The saturation field of the spin-1 XXZ chain with single-ion anisotropy

Each site n ∈ ℤ has a spin Sₙ of length 1 (ħ = 1), and

H = H₀ − h Sᶻ_total, with H₀ = Σₙ [SˣₙSˣₙ₊₁ + SʸₙSʸₙ₊₁ + 0.5 SᶻₙSᶻₙ₊₁ + 0.25 (Sᶻₙ)²].

Bracket h_sat, the least h at which the polarized state is a ground state.

Upper bounds are rounded up, after adding a tiny safety margin.

The polarized state has ⟨H₀⟩ = 0.5 × 1 + 0.25 × 1 = 0.75 per site. A magnon (one spin lowered by a step) of momentum k costs h + T(k), with T(k) = −1.25 + 2 cos k.

With u = cos k, h + T = h + 2u − 1.25. This is h + 0.75 at k = 0 and h − 3.25 at k = π. Over all k, the largest root in h occurs at k = π. Below it a magnon lowers the energy, so h_sat ≥ h₁ = 3.25, where h + T = 2(u + 1).

For each spin let ν = s − Sᶻ and β = S⁺/√(2s). Then, summing the quadratic form over sites, H = const + β†(h + T)β + V, with

V = Σₙ [0.5 νₙνₙ₊₁ + (h − 0.75) νₙ(νₙ − 1)/2].

At h = 3.25, with |A|² = A†A, β†(h + T)β = Σₙ [(1/2) |S⁺ₙ + S⁺ₙ₊₁|²]. Every part is nonnegative at h₁, so h_sat = h₁ exactly.

For comparison, H is the sum of the translates of

K = Sˣ₁Sˣ₂ + Sʸ₁Sʸ₂ + (1/2) Sᶻ₁Sᶻ₂ + (1/8) [(Sᶻ₁)² + (Sᶻ₂)²] − h[(1/2) (Sᶻ₁ + Sᶻ₂)],

whose polarized state lies below all its states with 1, 2, 3 and 4 magnons beyond h ≈ 3.25000, 2.295, 1.083 and 0.000, so h_sat ≤ 3.25001.

With coupling g on (Sᶻₙ)², the cluster S₁…S₄ confirms each h₁ as h_sat to 0.00001:

g | h₁ | reached at
−0.25 | 2.75 | k = π
0.125 | 3.125 | k = π
0.375 | 3.375 | k = π
0.5 | 3.5 | k = π
0.75 | 3.75 | k = π
1 | 4 | k = π